Ising model on the bcc lattice, with J₁, J₃, J₄, J₅, J₆ and J₇

The infinite bcc lattice consists of the integer points (x, y, z) with all three coordinates even or all odd, with metric R² = x² + y² + z². Each site has a spin σ = ±1, and H = Σ J σᵢσⱼ, counting each pair once, with couplings labelled by symmetry class.

class | R² | example | pairs per site
1 | 3 | (0,0,0) to (1,1,1) | 4
3 | 8 | (0,0,0) to (2,2,0) | 6
4 | 11 | (0,0,0) to (3,1,1) | 12
5 | 12 | (0,0,0) to (2,2,2) | 4
6 | 16 | (0,0,0) to (4,0,0) | 3
7 | 19 | (0,0,0) to (3,3,1) | 12

Bound the ground-state energy per site, E₀, for (J₁, J₃, J₄, J₅, J₆, J₇) = (6, 3, −1, 6, 1, 1), (5, 3, −2, −3, −2, −1), (4, −1, −2, 2, −1, 1) and (−12, 5, 2, 3, 1, 1).

With spatial averages C = ⟨σᵢσⱼ⟩, the energy per site is E = 4J₁C₁ + 6J₃C₃ + 12J₄C₄ + 4J₅C₅ + 3J₆C₆ + 12J₇C₇. An inequality that holds in every state of a small cluster can be averaged over all the cluster's symmetry images. That makes it a linear constraint on these moments in any configuration, periodic or not. Below, a, b, c, … are the values on a cluster's sites, in order, and brackets give the classes of their pairs. Each step adds a constraint that the last optimum violates, and minimizes E again. The steps were picked from a wider search, with the final certificate known.

For (6, 3, −1, 6, 1, 1), E = 24C₁ + 18C₃ − 12C₄ + 24C₅ + 3C₆ + 12C₇. Term by term, E ≥ −93 at the moments (C₁, C₃, C₄, C₅, C₆, C₇) = (−1, −1, 1, −1, −1, −1).
On the triangle a (1,1,−1), b (0,0,0), c (3,3,1) [ab in class 1; ac in 5; bc in 7], ⟨(a+b+c)²⟩ = 3 + 2C₁ + 2C₅ + 2C₇ ≥ 1, as the sum is odd, so L₁ = 1 + C₁ + C₅ + C₇ ≥ 0. It was −2 at the last optimum; now linear programming gives E ≥ −69 at (−1, −1, 1, −1, −1, 1).
On the triangle a (1,3,−1), b (0,0,0), c (3,1,1) [ab, bc in 4; ac in 5], (a−b+c)² ≥ 1 gives L₂ = 1 − 2C₄ + C₅ ≥ 0. It was −2; now E ≥ −57 at (−1, −1, 0, −1, −1, 1).
On (2,0,0), (0,2,0), (0,0,2) [all pairs in class 3], (a+b+c)² ≥ 1 gives L₃ = 1 + 3C₃ ≥ 0. It was −2; now E ≥ −45 at (−1, −1/3, 0, −1, −1, 1).
On (0,0,0), (1,1,1), (2,2,2) [ab, bc in 1; ac in 5], (a+b+c)² ≥ 1 gives L₄ = 1 + 2C₁ + C₅ ≥ 0. It was −2; now E ≥ −33 at (−1, −1/3, 1, 1, −1, −1).
On (0,−2,0), (−2,0,0), (1,1,3) [ab in 3; ac, bc in 7], (a+b+c)² ≥ 1 gives L₅ = 1 + C₃ + 2C₇ ≥ 0. It was −4/3, but (−1/3, −1/3, 1/3, −1/3, −1, −1/3) still reaches −33.
On (−2,0,0), (2,0,0), (0,2,2) [ac, bc in 5; ab in 6], (a+b+c)² ≥ 1 gives L₆ = 1 + 2C₅ + C₆ ≥ 0. It was −2/3; now E ≥ −31 at (−1/2, −1/3, 1/2, 0, −1, −1/3).
On the centred tetrahedron a (0,0,0), b (2,2,0), c (1,1,1), d (2,0,2), e (0,2,2) [ac, bc, cd, ce in 1; ab, ad, ae, bd, be, de in 3], ⟨(a+b+c+d+e)²⟩ = 5 + 8C₁ + 12C₃ ≥ 1, so L₇ = 1 + 2C₁ + 3C₃ ≥ 0. It was −1; now E ≥ −27 at (−1/2, 0, 1/2, 0, −1, −1/2).
The certificate is E + 27 = 12L₁ + 6L₂ + 3L₆ + 6L₇, in which no term is negative. From above, a search of periodic cells suggests σ = −1 only where z ≡ 0, 1 mod 4 (4-site cell, B11 order). Per cell 8 of 16, 16 of 24, 24 of 48, 16 of 16, 0 of 12 and 24 of 48 pairs are antiparallel, and the moments are (0, −1/3, 0, −1, 1, 0), so E₀ = −27.
Relative to the ordering energy (a uniformly random configuration’s energy minus this one’s), 27, the gap went 244%, 156%, 111%, 67%, 22%, 22%, 15%, 0, and dropping one constraint reopens it to 15% (L₁), 44% (L₂), 22% (L₆) or 15% (L₇). The simpler choice of σ = +1 only where z ≡ 0 mod 3 (3-site cell, C11b order) has moments (−1/3, 1/9, 1/9, −1/3, 5/9, 5/9), so the certificate's nonzero terms are L₁ = 8/9, L₂ = 4/9, L₆ = 8/9 and L₇ = 2/3, and it lies 12·(8/9) + 6·(4/9) + 3·(8/9) + 6·(2/3) = 20 above the lower bound.

For (5, 3, −2, −3, −2, −1), E = 20C₁ + 18C₃ − 24C₄ − 12C₅ − 6C₆ − 12C₇. With L₁ to L₇, E ≥ −68 at (−1, 1/3, 1, 1, 1, 1).
On (−2,0,0), (1,1,1), (0,2,2) [bc in 1; ab in 4; ac in 5], (b+c−a)² ≥ 1 gives L₈ = 1 + C₁ − C₄ − C₅ ≥ 0. It was −2; now E ≥ −44 at (0, −1/3, 2/3, 1/3, 1, 1).
On (0,0,0), (3,1,1), (1,3,1) [bc in 3; ab, ac in 4], (b+c−a)² ≥ 1 gives L₉ = 1 + C₃ − 2C₄ ≥ 0. It was −2/3; now E ≥ −40 at (−1/2, 0, 1/2, 0, 1, 1).
On the sites of L₅, (a+b−c)² ≥ 1 gives L₁₀ = 1 + C₃ − 2C₇ ≥ 0. It was −1; now E ≥ −34 at (−1/2, 0, 1/2, 0, 1, 1/2).
On (0,0,0), (4,0,0), (1,1,1) [ac in 1; bc in 4; ab in 6], (a−b+c)² ≥ 1 gives L₁₁ = 1 + C₁ − C₄ − C₆ ≥ 0. It was −1; now E ≥ −30 at (0, −1/3, 1/3, 2/3, 2/3, 1/3).
On a (−1,−1,−1), b (−2,0,0), c (2,0,0), d (0,2,0), e (1,1,1) [ab, ce, de in 1; bd, cd in 3; ac, ad, be in 4; ae in 5; bc in 6], ⟨(c+d+e−a−b)²⟩ = 5 + 6C₁ − 6C₄ − 2C₅ − 2C₆ ≥ 1, so L₁₂ = 2 + 3C₁ − 3C₄ − C₅ − C₆ ≥ 0. It was −1/3; now E ≥ −88/3 at (1/3, −1/3, 1/3, 1, 1, 1/3).
On a (−1,−1,−1), b (0,0,0), c (2,2,0), d (1,1,1), e (2,0,2), f (0,2,2) [ab, bd, cd, de, df in 1; bc, be, bf, ce, cf, ef in 3; ad in 5; ac, ae, af in 7], ⟨(b+c+d+e+f−2a)²⟩ = 9 + 4C₁ + 12C₃ − 4C₅ − 12C₇ ≥ 1, so L₁₃ = 2 + C₁ + 3C₃ − C₅ − 3C₇ ≥ 0. It was −2/3; now E ≥ −80/3 at (1/3, −1/3, 1/3, 1, 1, 1/9).
On a (1,1,−1), b (0,0,0), c (2,2,0), d (1,−1,1), e (−1,1,1), f (2,0,2), g (0,2,2) [ab, ac, bd, be, df, eg in 1; ad, ae, bc, bf, bg, cf, cg, de, fg in 3; af, ag, cd, ce, dg, ef in 4], ⟨(b+c+f+g−a−d−e)²⟩ = 7 − 12C₁ + 18C₃ − 12C₄ ≥ 1, so L₁₄ = 1 − 2C₁ + 3C₃ − 2C₄ ≥ 0. It was −4/3; now E ≥ −24 at (−1/5, −1/5, 2/5, 2/5, −1/5, 4/15).
The certificate is E + 24 = 2L₈ + 6L₁₂ + 4L₁₃ + 2L₁₄. Take σ = −1 only where x − z ≡ 0 mod 4 (2-site cell). Per cell 4 of 8, 8 of 12, 12 of 24, 0 of 8, 0 of 6 and 12 of 24 pairs are antiparallel, and the moments are (0, −1/3, 0, 1, 1, 0), so E₀ = −24.
Relative to the ordering energy, 24, the gap went 183%, 83%, 67%, 42%, 25%, 22%, 11%, 0, and dropping one constraint reopens it to 5.0% (L₈), 17% (L₁₂), 17% (L₁₃) or 11% (L₁₄). The simpler choice of σ = +1 everywhere has moments (1, 1, 1, 1, 1, 1), so the certificate's nonzero term is L₁₃ = 2, and it lies 4·2 = 8 above the lower bound.

For (4, −1, −2, 2, −1, 1), E = 16C₁ − 6C₃ − 24C₄ + 8C₅ − 3C₆ + 12C₇. With L₁ to L₁₄, E ≥ −161/5 at (−1/5, 1, 3/5, 1/5, −3/5, −1).
On a (2,0,0), b (0,2,0), c (3,3,1), d (0,0,2), e (1,1,3), add these lines, whose means follow the arrows:
  de → C₁
  ab − (ad + bd) → −C₃
  −(ac + ae + bc + be) → −4C₄
  ce → C₅
  cd → C₇
Over 2⁵ states the least sum is −2, so L₁₅ = 2 + C₁ − C₃ − 4C₄ + C₅ + C₇ ≥ 0. It was −12/5; now E ≥ −68/3 at (−1/3, 1, 0, 1/3, 2/3, −1).
On a (0,0,0), b (4,0,0), c (1,−1,1), d (1,3,1), e (3,1,3), add:
  ac → C₁
  −(ad + bc + be) → −3C₄
  ce − de → 0, in class 5
  −(ab + cd) → −2C₆
  ae + bd → 2C₇
Over 2⁵ states the least sum is −2, so L₁₆ = 2 + C₁ − 3C₄ − 2C₆ + 2C₇ ≥ 0. It was −5/3; now E ≥ −151/7 at (−4/7, 1, 0, 3/7, −1/7, −6/7).
On a (1,1,−1), b (0,0,0), c (2,2,0), d (−1,−1,1), e (3,−1,1), f (−1,3,1), g (3,3,1), k (2,0,2), l (0,2,2), m (1,1,3), add:
  2(ab + ac + bd + cg + ek + fl + km + lm) → 16C₁
  4(bc + kl) − 4(bk + bl + ck + cl) → −8C₃
  −2(ak + al + be + bf + bm + ce + cf + cm + dk + dl + gk + gl) → −24C₄
  ad + ag + em + fm − (ae + af + dm + gm) → 0, in class 5
  −(de + df + eg + fg) → −4C₆
  2(bg + cd + el + fk) → 8C₇
Over 2¹⁰ states the least sum is −12, so L₁₇ = 3 + 4C₁ − 2C₃ − 6C₄ − C₆ + 2C₇ ≥ 0. It was −20/7; now E ≥ −293/17 at (−3/17, −3/17, 5/17, −7/17, 1/17, −7/17).
On a (1,−1,−1), b (0,2,0), c (2,2,0), d (−1,1,1), e (1,1,1), f (3,1,1), g (0,0,2), k (2,0,2) [bd, be, ce, cf, dg, eg, ek, fk in 1; bc, de, ef, gk in a further class 2, with R² = 4; ae, bg, ck in 3; ab, ac, ag, ak, bf, cd, dk, fg in 4; ad, af, bk, cg in 5; df in 6], ⟨(b+c+e+g+k−2a−d−f)²⟩ = 11 − 24C₄ + 12C₅ + 2C₆ ≥ 1, so L₁₈ = 5 − 12C₄ + 6C₅ + C₆ ≥ 0. It was −16/17; now E ≥ −17 at (−1/13, 1/13, 3/13, −5/13, 1/13, −7/13).
The certificate is E + 17 = 5L₁ + (3/2)L₁₅ + (1/2)L₁₆ + (9/4)L₁₇ + (1/4)L₁₈. Take σ = −1 only where x + y + z ≡ 0, 1 mod 4 (4-site cell, B32 order). Per cell 8 of 16, 0 of 24, 24 of 48, 16 of 16, 0 of 12 and 24 of 48 pairs are antiparallel, and the moments are (0, 1, 0, −1, 1, 0), so E₀ = −17.
Relative to the ordering energy, 17, the gap went 89%, 33%, 27%, 1.4%, 0, and dropping one constraint reopens it to 13% (L₁), 5.9% (L₁₅), 4.7% (L₁₆), 27% (L₁₇) or 1.4% (L₁₈). The simpler choice of σ = +1 only where z ≡ 0 mod 3 (3-site cell, C11b order) has moments (−1/3, 1/9, 1/9, −1/3, 5/9, 5/9), so the certificate's nonzero terms are L₁ = 8/9, L₁₅ = 4/3, L₁₆ = 4/3, L₁₇ = 4/3 and L₁₈ = 20/9, and it lies 5·(8/9) + (3/2)·(4/3) + (1/2)·(4/3) + (9/4)·(4/3) + (1/4)·(20/9) = 32/3 above the lower bound.

For (−12, 5, 2, 3, 1, 1), E = −48C₁ + 30C₃ + 24C₄ + 12C₅ + 3C₆ + 12C₇. With L₁ to L₁₈, E ≥ −95 at (1, −1/3, −1, −1, 1, −1/3).
On (0,0,0), (2,2,0), (1,1,1) [ac, bc in 1; ab in 3], (a+b−c)² ≥ 1 gives L₁₉ = 1 − 2C₁ + C₃ ≥ 0. It was −4/3; now E ≥ −63 at (1, 1, −1, −1, 1, −1).
On the sites of L₄, (a−b+c)² ≥ 1 gives L₂₀ = 1 − 2C₁ + C₅ ≥ 0. It was −2; now E ≥ −59 at (1/3, −1/3, −1, −1/3, −1/3, −1/3).
On a (−1,−1,−1), b (2,0,0), c (0,2,0), d (1,1,1), e (0,0,2) [bd, cd, de in 1; bc, be, ce in 3; ab, ac, ae in 4; ad in 5], ⟨(a+b+c−d+e)²⟩ = 5 − 6C₁ + 6C₃ + 6C₄ − 2C₅ ≥ 1, so L₂₁ = 2 − 3C₁ + 3C₃ + 3C₄ − C₅ ≥ 0. It was −8/3; now E ≥ −347/9 at (1/9, −1/3, −13/27, −7/9, 5/9, −1/3).
On the sites of L₇, ⟨(a+b−c+d+e)²⟩ = 5 − 8C₁ + 12C₃ ≥ 1, so L₂₂ = 1 − 2C₁ + 3C₃ ≥ 0. It was −2/9; now E ≥ −77/2 at (1/8, −1/4, −13/24, −3/4, 1/2, −3/8).
On a (1,−1,−1), b (−1,1,−1), c (0,0,0), d (2,2,0), e (−1,−1,1), f (1,1,1), g (2,0,2), k (0,2,2), add:
  −(ac + bc + ce + df + fg + fk) → −6C₁
  2(ab + ae + be + dg + dk + gk) − (af + bf + cd + cg + ck + ef) → 6C₃
  2(ad + ag + bd + bk + eg + ek) → 12C₄
  2(ak + bg + de) → 6C₇
Over 2⁸ states the least sum is −6, so L₂₃ = 1 − C₁ + C₃ + 2C₄ + C₇ ≥ 0. It was −5/6; now E ≥ −33 at (1/2, 0, −1/6, 0, −1, −1/6).
On the centred octahedron a (0,0,−2), b (0,−2,0), c (−2,0,0), d (0,0,0), e (2,0,0), f (0,2,0), g (0,0,2) [ad, bd, cd, de, df, dg in 2; ab, ac, ae, af, bc, be, bg, cf, cg, ef, eg, fg in 3; ag, bf, ce in 6], ⟨(a+b+c−d+e+f+g)²⟩ = 7 + 24C₃ + 6C₆ − 12C₂ ≥ 1, so 1 + 4C₃ + C₆ − 2C₂ ≥ 0. On a (−2,0,0), b (2,0,0), c (0,2,0), d (−1,1,1), e (1,1,1), f (0,0,2), g (0,2,2) [ad, be, cd, ce, df, dg, ef, eg in 1; cg, de, fg in 2; ac, af, bc, bf, cf in 3; ae, bd in 4; ag, bg in 5; ab in 6], ⟨(a+b+c−d−e+f+g)²⟩ = 7 − 16C₁ + 10C₃ − 4C₄ + 4C₅ + 2C₆ + 6C₂ ≥ 1, so 3 − 8C₁ + 5C₃ − 2C₄ + 2C₅ + C₆ + 3C₂ ≥ 0. Adding these two with weights 3 and 2 cancels C₂ and leaves L₂₄ = 9 − 16C₁ + 22C₃ − 4C₄ + 4C₅ + 5C₆ ≥ 0. It was −10/3; now E ≥ −31 at (1/2, 0, −1/6, 0, −1/3, −1/6).
The certificate is E + 31 = (6/5)L₁₉ + (52/5)L₂₀ + (4/5)L₂₁ + (2/5)L₂₂ + 12L₂₃ + (3/5)L₂₄. Take σ = −1 only where x − z ≡ 0, 2 mod 8 (4-site cell). Per cell 4 of 16, 12 of 24, 28 of 48, 8 of 16, 8 of 12 and 28 of 48 pairs are antiparallel, which matches the optimum, so E₀ = −31.
Relative to the ordering energy, 31, the gap went 206%, 103%, 90%, 24%, 24%, 6.5%, 0, and dropping one constraint reopens it to 1.2% (L₁₉), 26% (L₂₀), 2.6% (L₂₁), 0.37% (L₂₂), 24% (L₂₃) or 6.5% (L₂₄). As C₄ = −1/6 − (3/4)L₁₉ + (1/3)L₂₀ + (1/3)L₂₁ − (1/12)L₂₂, any configuration within ε of E₀ has −1/6 − (5/8)ε ≤ C₄ ≤ −1/6 + (5/12)ε.

The searches whose results were kept took 0.5 s, with candidate clusters and inequalities already listed.